Sturmian bounds for Li₅H¹⁵⁺ as a pentagonal pyramid

Nuclei 1–5 (charge 3) are at height z = 0, 0.68 from the z axis, at azimuths 0°, 72°, …, 288°; nucleus 6 (charge 1) is at (0,0,0.48). They are held fixed. An electron in ℝ³, at distances r₁, …, r₆ from them, has H = −½Δ − 3/r₁ − … − 3/r₅ − 1/r₆ in atomic units. We enclose its ground energy E.

Bounds are rounded outwards (lower ones down, upper ones up), and the ratios Mv/v up for E's lower bound and down for its upper one. Gaps and percentages of −E come from the printed bounds.

The point group C₅v makes the sites within {1–5} equivalent. The table gives the distances Rᵢⱼ, the potential of the other charges Zⱼ, and ⟨H⟩ (rounded up) in each nucleus's own 1s orbital. Distances, overlaps and matrices are shown rounded, but used unrounded.
site | to 1 | to 2 | to 3 | to 4 | to 5 | to 6 | Σ Zⱼ/Rᵢⱼ | 1s energy
1 | 0 | 0.799 | 1.29 | 1.29 | 0.799 | 0.832 | 13.3 | −17.5
6 | 0.832 | 0.832 | 0.832 | 0.832 | 0.832 | 0 | 18.0 | −12.2
Site 1 gives E ≤ −17.5, and merging all 16 units of charge gives E ≥ −128.

In the inner product of −½Δ + k²/2, k/rᵢ = Σₙ Pᵢₙ/n, where Pᵢₙ projects on the n² Sturmians of shell n about site i (hydrogen orbitals, all with exponent k). So H ≥ −k²/2 exactly when K = Σ ZᵢPᵢₙ/n is at most k (Birman–Schwinger). Past shell N, replacing 1/n by 1/(N+1) raises K and gives a lower bound on E, while replacing it by 0 gives an upper bound. As Σₙ Pᵢₙ = 1, either leaves a finite matrix.

For N = 1, K ≤ 8 + ½Σ ZᵢPᵢ₁, and that sum's nonzero eigenvalues are those of Mᵢⱼ = S(Rᵢⱼ)Zⱼ, with the overlap S(R) = (1+kR)e^(−kR). For a positive v, the top one lies between the least and greatest (Mv)ᵢ/vᵢ (Collatz–Wielandt). At k = 9.6, S(0.799) = 0.0040, S(0.832) = 0.0030 and the rest are under 0.0005. With v = 1 the greatest ratio is 3.028. So K ≤ 8 + 3.028/2 ≤ 9.6, and E ≥ −46.08.
For the upper bound, K ≥ Σ ZᵢPᵢ₁. At k = 4.1, S(0.799) = 0.161, S(0.832) = 0.145 and S(1.29) = 0.031. With v = 1 on {1–5} alone the least ratio is 4.156. So K reaches 4.156 ≥ 4.1, and E ≤ −8.405.

More shells, with k tuned, give these bounds in interval arithmetic. Only functions invariant under C₅v are needed, as the ground state is positive.
N | functions | tail 16/(N+1) | lower | upper | gap/(−E) | time
1 | 2 | 8 | −45.3 | −8.7 | 178% | 20 ms
2 | 7 | 16/3 | −27.7 | −12.8 | 72% | 20 ms
3 | 16 | 4 | −22.4 | −16.9 | 27% | 20 ms
4 | 30 | 16/5 | −21.2 | −19.3 | 9.2% | 20 ms
6 | 78 | 16/7 | −20.74 | −20.38 | 1.7% | 30 ms
8 | 162 | 16/9 | −20.66 | −20.50 | 0.78% | 50 ms
12 | 473 | 16/13 | −20.616 | −20.568 | 0.23% | 0.3 s
16 | 1040 | 16/17 | −20.607 | −20.586 | 0.10% | 1.2 s
20 | 1940 | 16/21 | −20.604 | −20.591 | 0.063% | 4.2 s
From N = 12 to 20 the gap falls like N^−2.6. The upper bound passes site 1's −17.5 by N = 4. An uncertified Ritz calculation in 339 Gaussians gives −20.598.

A cut only misprices the weight beyond it. Here, uncertified, are the N = 20 trial state's weights ⟨Pᵢₙ⟩ in percent, the Gaussians' ⟨1/rᵢ⟩ = −∂E/∂Zᵢ, and the same derivative of the N = 2 lower bound.
site | n=1 | 2 | 3 | 4 | 5 | n>5 | ⟨1/rᵢ⟩ | at N=2
1 | 12.6 | 19.2 | 26.3 | 23.1 | 10.9 | 7.9 | 1.54 | 3.24
6 | 9.1 | 30.2 | 38.2 | 15.8 | 2.5 | 4.2 | 1.61 | 2.34
So ⟨−½Δ⟩ ≈ −20.60 + 15×1.54 + 1.61 ≈ 4.1. Cutting only some sites from 12 shells to 2 drops the lower bound from −20.62 to −26.73 for {1–5} (30% of −E) and −20.73 for {6} (0.53%).

Changing the charge of {6}, at N = 12:
charge | E
0.25 | [−19.454, −19.402]
0.5 | [−19.833, −19.782]
0.75 | [−20.220, −20.170]
1 | [−20.616, −20.568]
1.25 | [−21.023, −20.977]
1.5 | [−21.443, −21.398]
E is concave in it, with slope −⟨1/r₆⟩. So the chords from 1 to 0.25 and 1.5 prove 1.4 ≤ ⟨1/r₆⟩ ≤ 1.75.